Slowest relaxation of a stirred mixture of 3 species

N particles react by
2A ⇌ A + B, k = 1 forward, 3 back
2A ⇌ B + C, k = 2 forward, 18 back
A + C ⇌ 2B, k = 2 forward, 6 back
A + C ⇌ B + C, k = 2 forward, 6 back
A + C ⇌ 2C, k = 3 forward, 9 back
2B ⇌ B + C, k = 1 forward, 1 back
at rates k·nn′/N, or k·n(n − 1)/N for like reactants. Bound the master equation's least nonzero decay rate Δ, over all compositions, as N → ∞.

All bounds are rounded outwards (lower ones down, upper ones up). The percentage width comes from the printed bounds.

Write dp/dt = −Hp/N. Detailed balance holds at A:B:C = 3:1:1, so H is similar to a sum of positive terms hᵢⱼ, one for each pair of particles. Two particles: H = [[6,−3,0,0,−18,0], [−2,3,0,0,0,0], [0,0,7,−12,−6,−18], [0,0,−2,14,−1,0], [−4,0,−2,−2,25,0], [0,0,−3,0,0,18]] on AA,AB,AC,BB,BC,CC. So a pair term has norm at most 28.898.

Upper bounds. The fractions obey a′ = −5a² + 3ab − 7ac + 6b² + 42bc + 9c², b′ = 3a² − 3ab + 6ac − 13b² − 23bc, c′ = 2a² + ac + 7b² − 19bc − 9c². Near an equilibrium, linear observables are eigenfunctions up to an error of order 1/√N, so each nonzero eigenvalue x of the linearized dynamics is at least Δ. Its matrix is minus the Jacobian. For example, by composition A:B:C,
3:1:1 has [[34,−63,−39], [−21,58,5], [−13,5,34]]/5, x(5x² − 126x + 649) = 0, so Δ ≤ (63 − 2√181)/5 ≤ 7.2186.

Lower bounds. H² sums products of pair terms that coincide (≥ 0), share one particle (T) or are disjoint (R ≥ 0). If T + tR ≥ κH for n particles and some fixed t, averaging over the n-subsets of N particles gives T + tR(n − 3)/(N − 3) ≥ κH(N − 2)/(n − 2). For large N the left side is at most H², so Δ ≥ κ/(n − 2). For n = 3, κ is the least generalized eigenvalue away from the zero mode. On the class of connected states on which H acts:
AAA,AAB,AAC,ABB,ABC,ACC,BBB,BBC,BCC,CCC: H = [[18,−6,0,0,−18,0,0,0,0,0], [−6,12,0,−6,0,0,0,−36,0,0], [0,0,20,−12,−9,−18,0,0,−36,0], [0,−2,−4,20,−1,0,0,0,0,0], [−12,0,−6,−2,35,0,−36,−12,−18,0], [0,0,−6,0,0,32,0,−12,−12,−54], [0,0,0,0,−2,0,42,−2,0,0], [0,−4,0,0,−2,−4,−6,64,−2,0], [0,0,−4,0,−3,−4,0,−2,68,0], [0,0,0,0,0,−6,0,0,0,54]], T = [[234,−126,36,36,−396,0,648,432,324,0], [−126,192,24,−138,114,144,108,−1620,72,0], [36,24,362,−222,−168,−414,324,360,−1674,972], [12,−46,−74,210,8,36,36,12,162,0], [−264,76,−112,16,782,192,−1980,−720,−1236,0], [0,48,−138,36,96,896,72,−888,−600,−3294], [24,4,12,4,−110,8,1182,−134,4,0], [48,−180,40,4,−120,−296,−402,2684,−162,108], [36,8,−186,54,−206,−200,12,−162,3074,108], [0,0,36,0,0,−366,0,36,36,2106]], κ = −2.026
That proves nothing.

Lower bounds on Δ as n grows. Knabe's version uses only the n-particle gap ε and the pair term's norm, and the other columns are κ/(n − 2):
n | largest matrix | gap ε of H ≥ | Knabe (ε − 28.898)/(n − 2) | t = 0 | t = 1 | t = 100 | seconds
3 | 10 | 7.881 | none | fails (≈ −2.0) | fails (≈ −2.0) | fails (≈ −2.0) | 0.02
4 | 15 | 16.06 | none | 0.524 | 1.62 | 6.93 | 0.02
5 | 21 | 24.28 | none | 1.82 | 3.39 | 7.11 | 0.03
7 | 36 | 39.56 | 2.1324 | 3.29 | 4.97 | 7.172 | 0.04
10 | 66 | 61.59 | 4.0865 | 4.41 | 5.86 | 7.193 | 0.05
15 | 136 | 97.88 | 5.30 | 5.33 | 6.40 | 7.203 | 0.1
25 | 351 | 170.2 | 6.14 | 6.10 | 6.76 | 7.2105 | 0.7

So 7.2105 ≤ Δ ≤ 7.2186, a width of 0.11% of the upper bound. A worst state (uncertified) at n = 25, t = 100 has mean composition 58:20:22%, against 60:20:20% for the best equilibrium above.